When do the charges 5 and −6 bind the state (2,0,1)?

An electron in ℝ³ has H = −½Δ − 5/r_A + 6/r_B in atomic units, with A and B fixed R apart. In ξ = (r_A+r_B)/R and η = (r_B−r_A)/R, that state has axial angular momentum m = 1, 2 nodes in ξ and no node in η. We enclose the critical distance R* beyond which its energy E is negative.

Bounds are rounded outwards (lower ones down, upper ones up). Gaps and percentages come from the printed bounds, and the last table's shares are rounded down.

Far apart it is A's n = 4 parabolic state with n₁ = 2 and n₂ = 0, and E ≈ −25/32 + 6/R − 72/(5R²), whose first two terms cancel at R = 7.68. By scaling, a level once bound stays so as R grows. At zero energy, 2r_Ar_B·H splits into X = −∂(ξ²−1)∂ + 1/(ξ²−1) + Rξ and Y = −∂(1−η²)∂ + 1/(1−η²) − 11Rη. The state is bound exactly when X's third eigenvalue α and Y's lowest β have α + β < 0.
Put κ² = 2R and x = κ(ξ−1). Expand in Laguerre functions, f = √x e^(−x/2) Σ cₖLₖ⁽¹⁾(x), whose squared norms go as the binomials C(k+1,1). X is the diagonal κ(2k+2) + κ²/2 + ¼, plus D†D with D = x d/dx + ½, minus 0.5κ/(x+2κ). D†D is a sum of squares, Σ ¼C(k+1,1)[k·cₖ₋₁ − (k+2)cₖ₊₁]². The last term is −1/4 plus more squares, since f²x/(x+2κ) is the minimum of (f−d)² + xd²/(2κ) over a second series d with coefficients dₖ. On series Σ (2l+1)uₗPₗ⁽¹⁾(η) of associated Legendre functions, Y has the form Σ C(l+1,2)[(2l+1)(l²+l−11R)uₗ² + 11R(l+2)(uₗ−uₗ₊₁)²]. Dropping squares lowers every eigenvalue, setting coefficients to zero raises it, and the negative pivots of Gaussian elimination count a form's negative eigenvalues. Forms are shown rounded, but their pivots come from the exact ones.

Take κ = 2.3, so R = 2.645, and drop the squares that reach k ≥ 4 or l ≥ 5. X − 17 leaves a tail ≥ 8.64 and
−9.755c₀² − 10.31c₁² − 1.665c₂² + 16.18c₃² + 0.25(2c₁)² + 0.5(c₀ − 3c₂)² + 0.75(2c₁ − 4c₃)² + 0.25(c₀ − d₀)² + 0.5(c₁ − d₁)² + 0.75(c₂ − d₂)² + (c₃ − d₃)² + 0.1087(d₀ − d₁)² + 0.3261(d₁ − d₂)² + 0.6522(d₂ − d₃)²,
with the pivots 0.359 (d₀), −9.18 (c₀), 0.902 (d₁), −6.09 (c₁), 1.62 (d₂), 3.49 (c₂), 1.36 (d₃), 34.4 (c₃), so α ≥ 17. Y + 17 leaves a tail ≥ 17.9 and this matrix:
l | diagonal | to l+1 | pivot
1 | 57 | −87.29 | 57.0
2 | 345 | −349.1 | 211
3 | 1218 | −872.9 | 641
4 | 1584 | – | 396
With no negative pivot, β ≥ −17, so R* ≥ 2.645.

Take κ = 3, so R = 4.5, and zero the coefficients with k ≥ 4 or l ≥ 5. X − 28 leaves the form
−17.5c₀² − 23c₁² − 16.5c₂² + 2c₃² + 0.25(2c₁)² + 0.5(c₀ − 3c₂)² + 0.75(2c₁ − 4c₃)² + (3c₂)² + 1.25(4c₃)² + 0.25(c₀ − d₀)² + 0.5(c₁ − d₁)² + 0.75(c₂ − d₂)² + (c₃ − d₃)² + 0.08333(d₀ − d₁)² + 0.25(d₁ − d₂)² + 0.5(d₂ − d₃)² + 0.8333d₃²,
with the pivots 0.333 (d₀), −16.9 (c₀), 0.813 (d₁), −18.8 (c₁), 1.42 (d₂), −2.51 (c₂), 2.19 (d₃), 36.5 (c₃), so α < 28. Y + 28 leaves this matrix:
l | diagonal | to l+1 | pivot
1 | 90 | −148.5 | 90.0
2 | 510 | −594 | 265
3 | 1680 | −1485 | 348
4 | 4320 | – | −2009
With one negative pivot, β < −28, so R* < 4.5.

With R tuned, longer cuts close in on R*:
Laguerre terms | Legendre terms | R* ≥ | R* < | gap/R* | time
4 | 2 | 1.84 | 8.51 | 174% | 30 ms
4 | 4 | 3.00 | 4.14 | 30% | 20 ms
6 | 6 | 3.751 | 3.847 | 2.5% | 40 ms
9 | 6 | 3.814 | 3.831 | 0.44% | 50 ms
9 | 8 | 3.82781 | 3.82865 | 0.022% | 40 ms
13 | 8 | 3.828416 | 3.828478 | 0.0016% | 80 ms
19 | 10 | 3.82846865 | 3.82846874 | 2.4×10⁻⁶% | 0.1 s
The estimate 7.68 was 101% too large.

Past 3.83, separation at E < 0 encloses the energy:
R | E | share of −25/32, at least | large-R series
4.2 | [−0.0217, −0.0216] | 2.7% | −0.169
5 | [−0.0719, −0.0718] | 9.1% | −0.157
6.1 | [−0.139, −0.138] | 17% | −0.185
7.7 | [−0.223, −0.222] | 28% | −0.245
11 | [−0.348, −0.347] | 44% | −0.355
19 | [−0.504, −0.503] | 64% | −0.505